Casimir bounds for spins 1/2 and 5/2 on a gyroelongated pentagonal pyramid

Sites 1…5, 11 have spin s = 5/2; sites 6…10 have spin s = 1/2. H = Σ J Sᵢ·Sⱼ over 25 bonds:
J = 4 on 1–6, 1–7, 2–7, 2–8, 3–8, 3–9, 4–9, 4–10, 5–6, 5–10
J = 2 on 6–7, 6–10, 7–8, 8–9, 9–10
J = 1 on 1–2, 1–5, 1–11, 2–3, 2–11, 3–4, 3–11, 4–5, 4–11, 5–11
Bound E₀, the lowest of its 1,492,992 energies, by splitting H into solvable pieces.

Bounds are rounded outwards (lower ones down, upper ones up). Gaps, the slack and its shares come from the printed numbers.

If H is a sum of pieces, E₀ is at least the sum of their lowest eigenvalues. S(A) sums the spins on the sites A, so S(A)² = Σ s(s+1) + 2Σ Sᵢ·Sⱼ. Two such spins of sizes a and b, coupled to c (written a ⊗ b → c), have S(A)·S(B) = [c(c+1) − a(a+1) − b(b+1)]/2. Images are under the 10 symmetries generated by (2 5)(3 4)(6 7)(8 10) and (1 2 3 4 5)(6 7 8 9 10).

Minimizing each bond, E₀ ≥ −10×(5/2)×(5/2 + 1) − 10×4×(1/2)×(5/2 + 1) − 5×2×(1/2)×(1/2 + 1) = −165. That would need S₁₁·S(1…5) = −5×8.75 = −43.75, below its minimum −33.75.

A star is a site with some of its neighbours. A linear program shares the couplings among stars:
  0.5 S₁·S(2,5,6,7,11) ≥ −0.5×(5/2)×(17/2 + 1) = −11.875 [5 images]
  0.5 S₁₁·S(1…5) ≥ −0.5×(5/2)×(25/2 + 1) = −16.875
  S₆·S(1,5,7,10) ≥ −(1/2)×(6 + 1) = −3.5; likewise S₇·S(1,2,6,8), S₈·S(2,3,7,9), S₉·S(3,4,8,10) and S₁₀·S(4,5,6,9)
  2.5 S₆·S(1,5) ≥ −2.5×(1/2)×(5 + 1) = −7.5; likewise S₇·S(1,2), S₈·S(2,3), S₉·S(3,4) and S₁₀·S(4,5)
Pairs in several pieces get their full J: 2×0.5 = 1 on 1–2, 1–11; 2.5 + 1 + 0.5 = 4 on 1–6; 2×1 = 2 on 6–7 (and pairs equivalent by symmetry). So E₀ ≥ −5×11.875 − 16.875 − 5×3.5 − 5×7.5 = −131.25. No weights do better: ⟨Sᵢ·Sⱼ⟩ = −7 on 1–2; −1.5 on 1–6; −6.75 on 1–11; −0.25 on 6–7 (and images) obeys all such inequalities at this energy. But it makes S(1,2,11)² = 26.25 + 2×(−7 − 2×6.75) = −14.75, below its minimum 0.75.

Adding triangles:
  0.25 S(1,2,7)² ≥ 0.25×(1/2)×(3/2) = 0.1875; likewise S(1,5,6)², S(2,3,8)², S(3,4,9)² and S(4,5,10)²
  0.25 S(1,2,11)² ≥ 0.25×(1/2)×(3/2) = 0.1875; likewise S(1,5,11)², S(2,3,11)², S(3,4,11)² and S(4,5,11)²
  S(1,6,7)² ≥ (3/2)×(5/2) = 3.75; likewise S(2,7,8)², S(3,8,9)², S(4,9,10)² and S(5,6,10)²
  1.5 S₆·S(1,5) ≥ −1.5×(1/2)×(5 + 1) = −4.5; likewise S₇·S(1,2), S₈·S(2,3), S₉·S(3,4) and S₁₀·S(4,5)
Pairs in several pieces get their full J: 2×0.5 = 1 on 1–2, 1–11; 2 + 1.5 + 0.5 = 4 on 1–6 (and pairs equivalent by symmetry). Subtract the squares' s(s+1) terms, 11.25×8.75 + 11.25×0.75 = 106.875. So E₀ ≥ 5×0.1875 + 5×0.1875 + 5×3.75 − 5×4.5 − 106.875 = −108.75. Bicliques such as S(1,2)·S(7,11) gain nothing.

S(A)², S(B)² and S(A)·S(B) commute, so mixed pieces are solvable too, bonded or not:
  −(12/119) S(1,6)·S(3,4,8,10) + (20/357) S(1,6)² + (4/119) S(3,4,8,10)² is least at 3 ⊗ 4 → 7: −(12/119)×12 + (20/357)×12 + (4/119)×20 = 16/119 [10 images]
  (11/119) S₆·S(1,3,5,7,8) + (1/238) S(1,3,5,7,8)² is least at 1/2 ⊗ 11/2 → 5: (11/119)×(−13/4) + (1/238)×(143/4) = −143/952 [10 images]
  S₁₁·S(1…5) + (22/119) S(1…5)² is least at 5/2 ⊗ 13/2 → 4: (−75/4) + (22/119)×(195/4) = −4635/476
  S₆·S(1,5,7) + (1/14) S(1,5,7)² is least at 1/2 ⊗ 7/2 → 3: (−9/4) + (1/14)×(63/4) = −9/8 [10 images]
  (503/357) S₆·S(1,5) + (23/238) S(1,5)² is least at 1/2 ⊗ 3 → 5/2: (503/357)×(−2) + (23/238)×12 = −592/357 [5 images]
  −(2/17) S₆·S₈ ≥ −(2/17)×(1/2)×(1/2) = −1/34; likewise S₆·S₉, S₇·S₉, S₇·S₁₀ and S₈·S₁₀
Pairs in several pieces get their full J: 44/119 + 23/119 + 2×1/7 + 2×8/119 + 2×1/119 = 1 on 1–2; 44/119 + 4×1/119 − 4×12/119 = 0 on 1–3; 503/357 + 2×1 + 1/7 + 40/357 + 2×11/119 + 2×8/119 + 2×1/119 = 4 on 1–6; 1/7 + 2×8/119 + 3×1/119 − 3×12/119 = 0 on 1–8; 2×11/119 + 2×1/119 − 2×12/119 = 0 on 1–9; 2×1 + 2×11/119 + 2×1/119 − 2×12/119 = 2 on 6–7; 2×11/119 + 2×8/119 − 2×12/119 − 2/17 = 0 on 6–8 (and pairs equivalent by symmetry). Subtract the squares' s(s+1) terms, (1670/357)×(35/4) + (725/357)×(3/4) = 60625/1428. So E₀ ≥ 10×16/119 − 10×143/952 − 4635/476 − 10×9/8 − 5×592/357 − 5×1/34 − 60625/1428 = −17145/238.

Any state's mean energy bounds E₀ from above. A collinear state with 6…11 down frustrates 1–2, 1–5, 2–3, 3–4, 4–5, 6–7, 6–10, 7–8, 8–9, 9–10 and gives −5×6.25 − 10×5 + 5×0.5 + 5×6.25 = −47.5. In a coupled state Sᵢ acts as gᵢS(A) (projection theorem), with g = 1 at first. Joining A to B adds the energy K times the product S(A)·S(B), where K = Σ J gᵢgⱼ over the bonds between them:
  Align S(6,7,11) to 7/2: g = 1/7 for s = 1/2 and 5/7 for s = 5/2, inner bonds 2×0.25 = 0.5.
  S₅ with S₁₀, 5/2 ⊗ 1/2 → 2: product (6 − 8.75 − 0.75)/2 = −1.75, K = 4, energy −7; g scales by (8.75 − 1.75)/6 = 7/6 and −1/6.
  S₃ with S₄, 5/2 ⊗ 5/2 → 3: product (12 − 8.75 − 8.75)/2 = −2.75, K = 1, energy −2.75; g scales by 1/2 and 1/2.
  S₂ with S₈, 5/2 ⊗ 1/2 → 2: product (6 − 8.75 − 0.75)/2 = −1.75, K = 4, energy −7; g scales by (8.75 − 1.75)/6 = 7/6 and −1/6.
  S(3,4) with S₉, 3 ⊗ 1/2 → 5/2: product (8.75 − 12 − 0.75)/2 = −2, K = 2×4×(1/2) = 4, energy −8; g scales by (12 − 2)/8.75 = 8/7 and −1/7.
  S(2,8) with S(5,10), 2 ⊗ 2 → 4: product (20 − 6 − 6)/2 = 4, K = 0, energy 0; g scales by 1/2 and 1/2.
  S₁ with S(3,4,9), 5/2 ⊗ 5/2 → 5: product (30 − 8.75 − 8.75)/2 = 6.25, K = 0, energy 0; g scales by 1/2 and 1/2.
  S(1,3,4,9) with S(2,5,8,10), 5 ⊗ 4 → 6: product (42 − 30 − 20)/2 = −4, K = 2×1×(1/2)×(7/12) + 2×1×(2/7)×(7/12) + 2×4×(−1/12)×(2/7) + 2×2×(−1/12)×(−1/14) = 0.75, energy −3; g scales by (30 − 4)/42 = 13/21 and 8/21.
  S(1…5,8,9,10) with S(6,7,11), 6 ⊗ 7/2 → 5/2: product (8.75 − 42 − 15.75)/2 = −24.5, K = 2×4×(1/7)×(13/42) + 1×(13/42)×(5/7) + 2×4×(1/7)×(2/9) + 2×1×(2/9)×(5/7) + 2×1×(26/147)×(5/7) + 2×2×(−2/63)×(1/7) = 8525/6174, energy −8525/252.
So E₀ ≤ 0.5 − 2×7 − 2.75 − 8 − 3 − 8525/252 = −3848/63, with S = 5/2.

method | certified E₀ | relative gap to −68.391
25 bonds | ≥ −165.000 | 141%
+ 211 stars | ≥ −131.250 | 92%
+ 15 triangles | ≥ −108.750 | 59%
+ 20 bicliques | ≥ −108.750 | 59%
41 pieces as above | ≥ −72.038 | 5.3%
best mixed pieces found on pairs, ≤ 6 connected sites, stars or bicliques (0.1 s) | ≥ −72.011 | 5.3%
SDP, ⟨O†O⟩ ≥ 0 for O linear in the spins (9 moments, <0.1 s) | ≥ −97.379 | 42%
SDP, O quadratic (158 moments, 0.2 s) | ≥ −70.610 | 3.2%
collinear | ≤ −47.500 | 31%
coupled | ≤ −61.079 | 11%
matrix-product state (80 multiplets kept, S = 5/2, 3 s) | ≤ −68.391 | 0

Uncertified ⟨Sᵢ·Sⱼ⟩, averaged over images, in the matrix-product state (coupled state in brackets): −1.72 (−1.28) on 1–2, −1.03 (−0.90) on 1–6, −3.95 (−3.88) on 1–11, 0.13 (0.08) on 6–7. The last split's slack, −68.391 + 72.038 = 3.647, divides among its pieces by how far their means in that state (from unrounded correlations) exceed their minima:
piece | mean | minimum | share with images
−(12/119) S(1,6)·S(3,4,8,10) + (20/357) S(1,6)² + (4/119) S(3,4,8,10)² | 0.308 | 16/119 | 48%
S₆·S(1,5,7) + (1/14) S(1,5,7)² | −1.048 | −1.125 | 21%
(503/357) S₆·S(1,5) + (23/238) S(1,5)² | −1.55 | −592/357 | 15%
(11/119) S₆·S(1,3,5,7,8) + (1/238) S(1,3,5,7,8)² | −0.116 | −143/952 | 9%
S₁₁·S(1…5) + (22/119) S(1…5)² | −9.55 | −4635/476 | 5%
−(2/17) S₆·S₈ | −0.014 | −1/34 | 2%